Handy–Bessis bounds for the potential 1/r⁴ − 4/r (two dimensions, ℓ = 3)

A particle in two dimensions has H = p² + V(r), with V = 1/r⁴ − 4/r and ħ = 2m = 1. Its angular momentum is ℓ = 3. The continuous spectrum starts at 0. Bound the lowest level of this sector, E₀.

Bounds, including derived ones, are rounded outwards (lower ones down, upper ones up). Widths and widening factors come from the printed numbers.

The reduced radial function u obeys −u″ + Uu = Eu, with U = r⁻⁴ + 8.75r⁻² − 4r⁻¹, and vanishes at the origin faster than any power. The lowest state has no node, so μₜ = ∫rᵗu dr are the moments of a positive measure. For a test function h, (H − E)h = R with
  R = −h″ + (−4r⁻¹ + 8.75r⁻² + r⁻⁴ − E)h.
At E = E₀, ∫Ru dr = 0. Taking h = rᵗ for any integer t gives
  −Eμₜ − 4μₜ₋₁ − 0.25(2t + 5)(2t − 7)μₜ₋₂ + μₜ₋₄ = 0
With μ₀ = 1, in terms of E, μ₁, μ₋₁ and μ₋₂,
  μ₋₄ = E + 4μ₋₁ − 8.75μ₋₂
  μ₋₅ = (−432 − 108Eμ₁ + 945μ₋₁ + 16Eμ₋₁ + 64μ₋₂)/16
  μ₋₃ = 4 + Eμ₁ − 8.75μ₋₁
  μ₋₆ = (256 − 44E + 64Eμ₁ − 736μ₋₁ + 385μ₋₂ + 16Eμ₋₂)/16

Their Hankel matrix must be positive, also when weighted by r. Where that fails, some h has R > 0, which the integral above forbids at E₀. At E = −0.36,
  h = r⁵ − 100r⁴ + 5000r³ − 97000r² + 750000r − 1599600 + 1570000r⁻¹ − 600000r⁻² + 100000r⁻³
  h″ = 20r³ − 1200r² + 30000r − 194000 + 3140000r⁻³ − 3600000r⁻⁴ + 1200000r⁻⁵
  R = 0.36r⁵ − 40r⁴ + 2188.75r³ − 54595r² + 671751r − 4230706 + 13531100r⁻¹ − 20589500r⁻² + 13783500r⁻³ − 3649600r⁻⁴ + 1245000r⁻⁵ − 600000r⁻⁶ + 100000r⁻⁷
R is positive for r > 0, with minimum 49 at r ≈ 5.22. As h > 0 too, the local energy E + R/h exceeds E, and E₀ > −0.36 (Barta).
At E = −0.2,
  h = r⁴ − 100r³ + 3300r² − 38000r + 104000 − 84000r⁻¹ + 30000r⁻²
  h″ = 12r² − 600r + 6600 − 168000r⁻³ + 180000r⁻⁴
  R = 0.2r⁴ − 24r³ + 1056.75r² − 21075r + 195076 − 765400r⁻¹ + 1255300r⁻² − 725000r⁻³ + 186500r⁻⁴ − 84000r⁻⁵ + 30000r⁻⁶
R is positive for r > 0, with minimum 99 at r ≈ 16.0. Here h changes sign at r ≈ 2.45 and 17.1. Kept only where h < 0, so that hR < 0, the test function is a trial state of energy below E, so E₀ < −0.2.
The table has the best bounds found as more moments are used, each with an exactly checked h. Diagonalization guides the search for E. The interval's width is relative to the first excitation energy in this sector, E₁ − E₀ ≈ 0.128.

moments | matrix size | E₀ | width | seconds
r⁻³ to r | 3 | ≥ −0.455 | — | 0.02
r⁻⁴ to r² | 4 | ≥ −0.455 | — | 0.02
r⁻⁵ to r³ | 5 | ≥ −0.370 | — | 0.03
r⁻⁶ to r⁴ | 6 | [−0.370, −0.225] | 1.1 | 0.07
r⁻⁷ to r⁵ | 7 | [−0.352, −0.248] | 0.81 | 0.07
r⁻⁸ to r⁶ | 8 | [−0.346, −0.276] | 0.55 | 0.08
r⁻⁹ to r⁷ | 9 | [−0.343, −0.310] | 0.26 | 0.09
r⁻¹¹ to r⁹ | 11 | [−0.3287, −0.3228] | 0.046 | 0.1
r⁻¹³ to r¹¹ | 13 | [−0.3257, −0.3237] | 0.016 | 0.2
r⁻¹⁵ to r¹³ | 15 | [−0.32502, −0.3240] | 0.0080 | 0.2
r⁻¹⁷ to r¹⁵ | 17 | [−0.32470, −0.32439] | 0.0024 | 0.4
r⁻²¹ to r¹⁹ | 21 | [−0.3245900, −0.324582] | 6.3×10⁻⁵ | 0.7

With moments from r⁻¹¹ to r⁹: leaving out the matrix weighted by r widens the interval to [−0.3287, −0.305], by a factor of 4.0.

E₀ is concave in the coefficient of r⁻¹ in V, with slope ⟨r⁻¹⟩. The same method gives E₀ ≥ −0.331076 at −4.04 and E₀ ≥ −0.318167 at −3.96. The chords to E₀ ≤ −0.324582 at −4 put ⟨r⁻¹⟩ in [0.1603, 0.1624], and diagonalization gives 0.1614.

Let E* be the lowest level for ℓ = 4. With test functions h,
  R = −h″ + (−4r⁻¹ + 15.75r⁻² + r⁻⁴ − E)h
  −Eμₜ − 4μₜ₋₁ − 0.25(2t + 7)(2t − 9)μₜ₋₂ + μₜ₋₄ = 0
  μ₋₄ = E + 4μ₋₁ − 15.75μ₋₂
  μ₋₅ = (−880 − 220Eμ₁ + 3465μ₋₁ + 16Eμ₋₁ + 64μ₋₂)/16
  μ₋₃ = 4 + Eμ₁ − 15.75μ₋₁
At E = −0.23,
  h = r³ − 50r² + 800r − 2800 + 4000r⁻¹
  h″ = 6r − 100 + 8000r⁻³
  R = 0.23r³ − 15.5r² + 393.75r − 4531.5 + 24721r⁻¹ − 60150r⁻² + 55800r⁻³ − 2800r⁻⁴ + 4000r⁻⁵
R is positive for r > 0, with minimum 2.7 at r ≈ 8.24. Also h > 0, so E* > −0.23.
At E = −0.13,
  h = r⁴ − 130r³ + 6000r² − 107000r + 560000 − 1100000r⁻¹ + 1000000r⁻²
  h″ = 12r² − 780r + 12000 − 2200000r⁻³ + 6000000r⁻⁴
  R = 0.13r⁴ − 20.9r³ + 1303.75r² − 39177.5r + 583301 − 4068380r⁻¹ + 13356000r⁻² − 19232000r⁻³ + 10310000r⁻⁴ − 1100000r⁻⁵ + 1000000r⁻⁶
R is positive for r > 0, with minimum 300 at r ≈ 26.1. Here h changes sign at r ≈ 4.27 and 28.7, so E* < −0.13.
Moments from r⁻²¹ to r¹⁹ put E* in [−0.197338, −0.197317], and E* − E₀ in [0.127244, 0.127273].